Three-photon Rabi model with a Kerr term: which of two sectors lies lower

A doublet (σz = ±1, σ₊ = σ₋† = |↑⟩⟨↓|) couples to an untruncated oscillator a. In units of a's quantum,
H = a†a + 0.25σz + 0.05a†²a² + 0.1(a³ + a†³)(σ₊ + σ₋).
E₁ is the lowest energy among the states that H connects to |0,↓⟩ (no quanta), and E₂ the same for |0,↑⟩. Enclose E₂ − E₁.

Bounds are rounded outwards (lower ones down, upper ones up), and pivots are rounded down. Gaps come from the printed numbers.

First sector. a³σ₊ annihilates |0,↓⟩, and a†³σ₊ and a†³σ₋ alternately generate |0,↓⟩, |3,↑⟩, |6,↓⟩, |9,↑⟩, |12,↓⟩, …. In this chain d(n) = ⟨n|H|n⟩ and β(n) = ⟨n−1|H|n⟩², counting sites from 0.
|6j,↓⟩: d(2j) = 6j − 0.25 + 0.05(6j)(6j−1) = 1.8j² + 5.7j − 0.25, β(2j) = 0.01(6j)(6j−1)(6j−2).
|6j+3,↑⟩: d(2j+1) = (6j+3) + 0.25 + 0.05(6j+3)(6j+2) = 1.8j² + 7.5j + 3.55, β(2j+1) = 0.01(6j+3)(6j+2)(6j+1).
Thus d = −0.25, 3.55, 7.25, 12.85, 18.35, 25.75, 33.05, 42.25, … and β = 0, 0.06, 1.2, 5.04, 13.2, 27.3, 48.96, 79.8, ….

Second sector. a³σ₋ annihilates |0,↑⟩, and a†³σ₋ and a†³σ₊ alternately generate |0,↑⟩, |3,↓⟩, |6,↑⟩, |9,↓⟩, |12,↑⟩, ….
|6j,↑⟩: d(2j) = 6j + 0.25 + 0.05(6j)(6j−1) = 1.8j² + 5.7j + 0.25, β(2j) = 0.01(6j)(6j−1)(6j−2).
|6j+3,↓⟩: d(2j+1) = (6j+3) − 0.25 + 0.05(6j+3)(6j+2) = 1.8j² + 7.5j + 3.05, β(2j+1) = 0.01(6j+3)(6j+2)(6j+1).
Thus d = 0.25, 3.05, 7.75, 12.35, 18.85, 25.25, 33.55, 41.75, … and β = 0, 0.06, 1.2, 5.04, 13.2, 27.3, 48.96, 79.8, ….

In the first sector, ψ = (50, −3, 1) has Σψ² = 2510 and Σdψ² = −625 + 31.95 + 7.25 = −585.8, and the links subtract 2(150√0.06 + 3√1.2) ≥ 80, so ⟨H⟩ ≤ (−585.8 − 80)/2510 ≤ −0.265. For any weight q > 0, a link can lower the energy by at most qψ(n)² + (β/q)ψ(n−1)², by a completed square. So H ≥ diag R, with R(n) = d(n) − q(n) − β(n+1)/q(n+1) and q(0) = 0. In the second sector, q(2j) = 0.05(6j)(6j−1) and q(2j+1) = 0.05(6j+3)(6j+2) give
R(2j) = 1.8j² + 5.7j + 0.25 − 0.05(6j)(6j−1) − 0.2(6j+1) = 4.8j + 0.05,
R(2j+1) = 1.8j² + 7.5j + 3.05 − 0.05(6j+3)(6j+2) − 0.2(6j+4) = 4.8j + 1.95.
Beyond site 3, R(n) ≥ R(4) = 9.65 ≥ x = 0.226, so there the pivots of H − x, eliminated inwards by p(n) = d(n) − x − β(n+1)/p(n+1), are at least q(n). From q(4) = 6.6, rounding down:
p(3): 12.124 − 13.2/6.6 → 10.124
p(2): 7.524 − 5.04/10.124 → 7.026
p(1): 2.824 − 1.2/7.026 → 2.653
p(0): 0.024 − 0.06/2.653 → 0.001
All are positive, so E₂ ≥ 0.226 > −0.265 ≥ E₁.

Conversely, for E₂, ψ = (50, −5, 1) has Σψ² = 2526 and Σdψ² = 625 + 76.25 + 7.75 = 709, and the links subtract 2(250√0.06 + 5√1.2) ≥ 133.4, so ⟨H⟩ ≤ (709 − 133.4)/2526 ≤ 0.228. For E₁, q(2j) = 0.05(6j)(6j−1) and q(2j+1) = 0.05(6j+3)(6j+2) give
R(2j) = 1.8j² + 5.7j − 0.25 − 0.05(6j)(6j−1) − 0.2(6j+1) = 4.8j − 0.45,
R(2j+1) = 1.8j² + 7.5j + 3.55 − 0.05(6j+3)(6j+2) − 0.2(6j+4) = 4.8j + 2.45.
Beyond site 3, R(n) ≥ R(4) = 9.15 ≥ x = −0.268, and from q(4) = 6.6:
p(3): 13.118 − 13.2/6.6 → 11.118
p(2): 7.518 − 5.04/11.118 → 7.064
p(1): 3.818 − 1.2/7.064 → 3.648
p(0): 0.018 − 0.06/3.648 → 0.001
Hence 0.491 ≤ E₂ − E₁ ≤ 0.228 + 0.268 = 0.496.

With more digits, and the two gaps' sum relative to the splitting of about 0.494:
last site kept | E₁ | E₂ | both gaps/splitting | decided | time
1 | [−0.2699, −0.2657] | [0.2204, 0.2288] | 0.026 | yes | 9 ms
2 | [−0.26658, −0.26640] | [0.22715, 0.22747] | 0.0010 | yes | 9 ms
3 | [−0.2664539, −0.2664464] | [0.227373, 0.227391] | 5.2e-5 | yes | 9 ms
So 0.493819 ≤ E₂ − E₁ ≤ 0.493845 from the last row, against 0.5 without the coupling. The last row's upper states have ⟨a†a⟩ ≈ 0.0141 and ⟨σz⟩ ≈ −0.991, against ⟨a†a⟩ ≈ 0.0266 and ⟨σz⟩ ≈ 0.983 (uncertified).

With the couplings scaled by λ:
λ | E₂ − E₁
0.25 | [0.499, 0.500]
0.5 | [0.498, 0.499]
0.75 | [0.496, 0.497]
1 | [0.493, 0.494]
1.25 | [0.489, 0.490]
1.5 | [0.484, 0.485]
2 | [0.458, 0.459]